Sums of squares for the XZ chain with off-diagonal exchange in a field

Each site n ∈ ℤ has a spin ½, with Pauli matrices Xₙ, Yₙ, Zₙ, and

H = Σₙ [−XₙXₙ₊₁ + XₙZₙ₊₁ + ZₙXₙ₊₁ + ZₙZₙ₊₁ − 0.5 Zₙ].

Bound the ground-state energy per site, e, by writing H as a constant plus squares.

Bounds are rounded outwards (lower ones down, upper ones up), but values after ≈ are rounded to the nearest. Gaps come from the printed numbers.

Term by term, e ≥ −4.5. Anticommuting terms do better, with a term shared among its translates where that helps: (X₁Z₂ − 0.5Z₁)² = 1.25 and (−X₁X₂ + 0.5Z₁X₂ + 0.5Z₂X₃ + Z₂Z₃)² = 2.5, so e ≥ −√1.25 − √2.5 ≥ −2.700.

A square A†A has a nonnegative mean, and a Pauli string's lies in [−1, 1]. Write ≃ for equality once summed over translates.
A = 9 − 5iY₁ + 9iY₂ − 2Z₃ − 7X₂X₃ + 7Z₂Z₃ has A†A = 289 − 28Z₂ − 36Z₃ − 90Y₁Y₂ − 126X₂X₃ + 126X₂Z₃ + 98Y₂Y₃ + 126Z₂X₃ + 126Z₂Z₃ ≃ 289 − 64Z₁ − 126X₁X₂ + 126X₁Z₂ + 8Y₁Y₂ + 126Z₁X₂ + 126Z₁Z₂.
The summand of H is then ≃ (1/126) A†A − 289/126 + (1/126) Z₁ − (4/63) Y₁Y₂, so e ≥ −289/126 − 1/126 − 4/63 = −149/63 ≈ −2.3651.

A better choice:
B = 2 − iY₁ + 2iY₂ − iY₃ − Z₃ − X₂X₃ + Z₂Z₃ + X₃Z₄ + Z₃X₄ has B†B = 15 − 2Z₂ + 2X₃ − 4Z₃ − 2X₄ − 4Y₁Y₂ − 4X₂X₃ + 2X₂Z₃ − 2Y₂Y₃ + 2Z₂X₃ + 4Z₂Z₃ − 2X₃X₄ + 4X₃Z₄ + 2Y₃Y₄ + 4Z₃X₄ + 2Z₃Z₄ + 2Y₁Y₃ − 2X₂Z₄ + 2Z₂X₄ ≃ 15 − 6Z₁ − 6X₁X₂ + 6X₁Z₂ − 4Y₁Y₂ + 6Z₁X₂ + 6Z₁Z₂ − 2X₁Z₃ + 2Y₁Y₃ + 2Z₁X₃.
C = 2 − iY₁ + iY₃ + X₁Z₂ + Z₁X₂ − X₂X₃ + Z₂Z₃ has C†C = 10 − 2X₁X₂ + 4X₁Z₂ + 2Y₁Y₂ + 4Z₁X₂ + 2Z₁Z₂ − 4X₂X₃ + 2X₂Z₃ + 2Y₂Y₃ + 2Z₂X₃ + 4Z₂Z₃ + 2X₁Z₃ − 2Y₁Y₃ − 2Z₁X₃ ≃ 10 − 6X₁X₂ + 6X₁Z₂ + 4Y₁Y₂ + 6Z₁X₂ + 6Z₁Z₂ + 2X₁Z₃ − 2Y₁Y₃ − 2Z₁X₃.
The summand of H is then ≃ (1/12) B†B + (1/12) C†C − 25/12, so e ≥ −25/12 ≈ −2.0833.

A better choice:
D = 11 + 3iY₁ − 6iY₂ + 10iY₃ − 6iY₄ − 5Z₄ − 5X₃X₄ + 5Z₃Z₄ + 5X₄Z₅ + 5Z₄X₅ has D†D = 427 − 50Z₃ + 60X₄ − 110Z₄ − 50X₅ − 36Y₁Y₂ − 120Y₂Y₃ − 110X₃X₄ + 40X₃Z₄ − 70Y₃Y₄ + 40Z₃X₄ + 110Z₃Z₄ − 60X₄X₅ + 110X₄Z₅ + 50Y₄Y₅ + 110Z₄X₅ + 60Z₄Z₅ + 60Y₁Y₃ + 72Y₂Y₄ − 50X₃Z₅ + 50Z₃X₅ − 36Y₁Y₄ ≃ 427 + 10X₁ − 160Z₁ − 170X₁X₂ + 150X₁Z₂ − 176Y₁Y₂ + 150Z₁X₂ + 170Z₁Z₂ − 50X₁Z₃ + 132Y₁Y₃ + 50Z₁X₃ − 36Y₁Y₄.
E = 11 − 4iY₁ + X₂ − iY₂ − 2Z₂ + 8iY₃ − 3iY₄ + 5X₁Z₂ + 5Z₁X₂ − 6X₂X₃ + 6Z₂Z₃ has E†E ≃ 338 − 6X₁ − 56Z₁ − 182X₁X₂ + 194X₁Z₂ + 66Y₁Y₂ + 194Z₁X₂ + 182Z₁Z₂ + 60X₁Z₃ − 58Y₁Y₃ − 60Z₁X₃ + 24Y₁Y₄.
F = 4Y₁ + iX₂ − 11Y₂ − 10Y₃ + 4Y₄ − 7iX₂X₃ − 7iX₂Z₃ − 6iZ₂X₃ + 7iZ₂Z₃ has F†F = 437 − 22Z₂ − 14X₃ − 14Z₃ − 88Y₁Y₂ − 272X₂X₃ + 294X₂Z₃ + 402Y₂Y₃ + 294Z₂X₃ + 274Z₂Z₃ − 80Y₃Y₄ − 80Y₁Y₃ − 88Y₂Y₄ + 32Y₁Y₄ ≃ 437 − 14X₁ − 36Z₁ − 272X₁X₂ + 294X₁Z₂ + 234Y₁Y₂ + 294Z₁X₂ + 274Z₁Z₂ − 168Y₁Y₃ + 32Y₁Y₄.
The summand of H is then ≃ 0.00216 D†D + 0.0018 E†E + 0.00112 F†F − 2.02016 + 0.00488 X₁ − 0.01328 Z₁ − 0.00056 X₁X₂ − 0.00248 X₁Z₂ − 0.00072 Y₁Y₂ − 0.00248 Z₁X₂ − 0.00168 Z₁Z₂ + 0.00744 Y₁Y₃ − 0.00128 Y₁Y₄, so e ≥ −2.05496, after subtracting the sizes of the leftover strings.

Matrix-product states of bond dimension χ give e ≤ −1.928 (χ = 2), −1.9394 (χ = 4) and −1.9396 (χ = 8 to 32). From its unrounded means, the best has ⟨D†D⟩ = 19, ⟨E†E⟩ = 14 and ⟨F†F⟩ = 18. With their weights these contribute 0.041 + 0.025 + 0.020 = 0.086 to its excess of about 0.115 over −2.05496, and the leftover strings the rest. The best product state found has −1.6238, which puts the correlation energy at about 0.3158. Gaps to −1.9396 below are fractions of that.

A semidefinite program finds the best squares built from all strings, of limited length, in a window of sites, with leftover terms of H bounded by their size:

most factors | most sites spanned | window | strings | e ≥ | gap | time
1 | 1 | 4 | 13 | −2.848 | 288% | 0.02 s
1 | 1 | 12 | 37 | −2.848 | 288% | 0.03 s
2 | 2 | 4 | 40 | −2.047 | 34% | 0.03 s
2 | 2 | 10 | 112 | −1.953 | 4.2% | 0.5 s
2 | 3 | 6 | 100 | −1.965 | 8.0% | 0.3 s
3 | 3 | 4 | 112 | −2.047 | 34% | 0.2 s
3 | 3 | 6 | 208 | −1.963 | 7.4% | 2 s
2 | 3 | 10 | 184 | −1.9450 | 1.7% | 3 s

So −1.9450 ≤ e ≤ −1.9396. The lower bound comes from the row (2, 3, 10), by a separate certificate that is not printed. The row (2, 2, 10) falls from −1.953 to −1.987 when the squares may not use Yₙ anywhere, −1.968 without ZₙXₙ₊₁, −1.968 without XₙZₙ₊₁, −1.964 without ZₙZₙ₊₁, −1.964 without Zₙ, −1.963 without Xₙ, −1.962 without XₙXₙ₊₁ and −1.954 without the identity. Other strings, which it uses no more than these, were not tested.

uncertified mean | best row's optimum | trial state
XₙXₙ₊₁ | 0.549 | 0.561
XₙZₙ₊₁ | −0.487 | −0.486
ZₙXₙ₊₁ | −0.487 | −0.486
ZₙZₙ₊₁ | −0.261 | −0.239
Zₙ | 0.321 | 0.336
Xₙ | −0.655 | −0.688
YₙYₙ₊₁ | 0.372 | 0.365
XₙZₙ₊₂ | −0.139 | −0.157
YₙYₙ₊₂ | −0.001 | −0.003